Two qubits with XX coupling, and two modes with bond and transverse coupling

With Pauli matrices X, Y, Z and untruncated oscillators a and b, in units of a's quantum,
H = 0.5(Z₁ + Z₂) + 0.5X₁X₂ + a†a + 0.5b†b + 0.5X₁X₂(a + a†) + (0.5X₁ + 0.25X₂)(b + b†).
Bound the ground energy E from below, by sums of squares and by constraints on the ground state's moments.

Bounds are rounded outwards (lower ones down, upper ones up). Gaps and percentages come from the printed numbers, unless stated otherwise.

H is real and commutes with Z₁Z₂(−1)^(b†b). A Ritz state with up to 16 quanta gives E ≤ −1.39907734, which is S ≈ 0.281 below the uncoupled level at −1.118. Dropping the squares A†A with A = 0.5X₁X₂ + a and 0.5A†A with A = X₁ + 0.5X₂ + b leaves −0.875 + 0.5(Z₁ + Z₂), so E ≥ −1.8750, a gap of 1.7 S.

Any other squares A†A may be dropped too, if what remains acts on the qubits alone. Letting A combine a, a†, b, b† and qubit operators of the same symmetry gives −1.4689, closing 85% of that gap. Further terms in A, the best pair first, with the runners-up in brackets:
X₁Z₂b and X₁Z₂b†: −1.4193, 96% closed (in their place, the pair with X₁Z₂a would reach about −1.4193 and that with X₁a −1.4299).
iY₁b and iY₁b†: −1.4109, 98% closed (in their place, the pair with iY₁Z₂b would reach about −1.4118 and that with Z₁Z₂b −1.4129).
Z₂a and Z₂a†: −1.4071, 98% closed (in their place, the pair with Z₁X₂b would reach about −1.4089 and that with iX₁Y₂a −1.4094).
X₁b and X₁b†: −1.4045, 99% closed (in their place, the pair with Z₁X₂b would reach about −1.4058 and that with iX₁Y₂a −1.4060).

Pruned and rounded, such a certificate is H = R + Σ Qᵢⱼvᵢ†vⱼ, with Q positive semidefinite and given by its lower triangle:
v = (Z₁, Z₂, X₁X₂, iX₁Y₂, iY₁X₂, Z₁Z₂, a, a†, X₁Z₂b, X₁Z₂b†),
Q = [0.026; −0.101, 0.531; 0.066, −0.289, 0.445; −0.06, 0.281, −0.276, 0.208; −0.031, 0.134, −0.139, 0.101, 0.054; −0.026, 0.111, −0.074, 0.067, 0.035, 0.031; −0.034, 0.137, 0.376, −0.099, −0.05, 0.038, 0.945; 0.034, −0.137, 0.124, −0.099, −0.05, −0.038, 0, 0.055; −0.042, 0.363, −0.124, 0.148, 0.057, 0.047, 0.064, −0.048, 0.405; −0.042, 0.137, −0.124, 0.102, 0.057, 0.047, 0.048, −0.064, 0, 0.095].
Expanding reproduces H's terms with oscillators, for example:
X₁b: 0.363 + 0.137 = 0.5
X₂b: 0.148 + 0.102 = 0.25
X₁X₂a: 0.376 + 0.124 = 0.5
a†a: 0.945 + 0.055 = 1
b†b: 0.405 + 0.095 = 0.5
Z₁a: −0.034 + 0.034 = 0
Z₂a: 0.137 − 0.137 = 0
iY₁b: 0.047 − 0.047 = 0
iY₂b: 0.124 − 0.124 = 0
iX₁Y₂a: 0.099 − 0.099 = 0
What remains is R = −1.445, so E ≥ −1.445. This short version closes 90% of the first gap.

Allowing every A that is linear in the oscillators is the same as minimizing ⟨H⟩ over moments of degree 2 with all ⟨A†A⟩ ≥ 0, and gives −1.4004. An eigenstate also has ⟨[H, O]⟩ = 0, which that optimum violates. Of the most violated cases, these four gain most, with shares from unrounded bounds:
[H, X₁X₂a] = −0.5 − X₁X₂a + i(X₁Y₂a + Y₁X₂a) has the mean 0.0079. Imposed alone, it closes 2.2% of what is left.
[H, X₂ab] = −0.25a − 0.5X₁b − 0.5X₁X₂a − 1.5X₂ab + iY₂ab has the mean −0.0086. Imposed alone, it closes 1.7% of what is left.
[H, X₂b†a] = 0.25a − 0.5X₁b† + 0.5X₁X₂a − 0.5X₂b†a + iY₂b†a has the mean −0.0037. Imposed alone, it closes 1.4% of what is left.
[H, X₁X₂a²] = −a − 2X₁X₂a² + i(X₁Y₂a² + Y₁X₂a²) has the mean −0.0099. Imposed alone, it closes under 1% of what is left.
A ground state has ⟨O†[H, O]⟩ ≥ 0 as well, since O cannot lower its energy. The cases that limit the fourth moments are
O = a²: ⟨X₁X₂a†²a + 2a†²a²⟩ ≤ 0.
O = ab: ⟨0.5X₁a†b†a + 0.25X₂a†b†a + 0.5X₁X₂a†b†b + 1.5a†b†ab⟩ ≤ 0.
O = b²: ⟨X₁b†²b + 0.5X₂b†²b + b†²b²⟩ ≤ 0.

In the table O runs over the products whose commutator fits the degree, and ⟨Oᵢ†[H, Oⱼ]⟩ is a positive matrix.
constraints | moments | lower bound | gap/S | time
degree 2: squares | 65 | −1.4004 | 0.0047 | 20 ms
and [H, O] | 65 | −1.39983 | 0.0027 | 20 ms
and O†[H, O] | 65 | −1.39980 | 0.0026 | 50 ms
degree 4: squares alone | 291 | −1.4004 | 0.0047 | 0.2 s
and O†[H, O] for O = a², ab, b² | 291 | −1.39918 | 3.7e-4 | 0.1 s
and [H, O] | 291 | −1.399130 | 1.9e-4 | 0.2 s
and O†[H, O] | 291 | −1.39907738 | 1.4e-7 | 1 s
Squares of degree 4 alone gain nothing, as their quartic terms cannot cancel. The solver's residuals are bounded with the ground state's ‖aᵏψ‖ ≤ 0.5ᵏ and ‖bᵏψ‖ ≤ 1.5ᵏ, which follow from taking those powers for O. Maximizing ⟨H⟩ under the last row's constraints gives E ≤ −1.3990770 with no trial state.

With ⟨H⟩ held below the Ritz bound, the sixth row encloses these moments of the equal mixture of ground states:
moment | first row's optimum (uncertified) | proved
⟨Z₁⟩ | −0.639 | [−0.6414, −0.6409]
⟨Z₂⟩ | −0.843 | [−0.8454, −0.8451]
⟨X₁X₂⟩ | −0.209 | [−0.2144, −0.2134]
⟨X₁b⟩ | −0.528 | [−0.5214, −0.5205]
⟨X₂b⟩ | −0.101 | [−0.0966, −0.0957]
⟨X₁X₂a⟩ | −0.251 | [−0.2457, −0.2455]
⟨a²⟩ | 0.126 | [0.1227, 0.1229]
⟨a†a⟩ | 0.076 | [0.0720, 0.0722]
⟨b†b⟩ | 0.398 | [0.386, 0.388]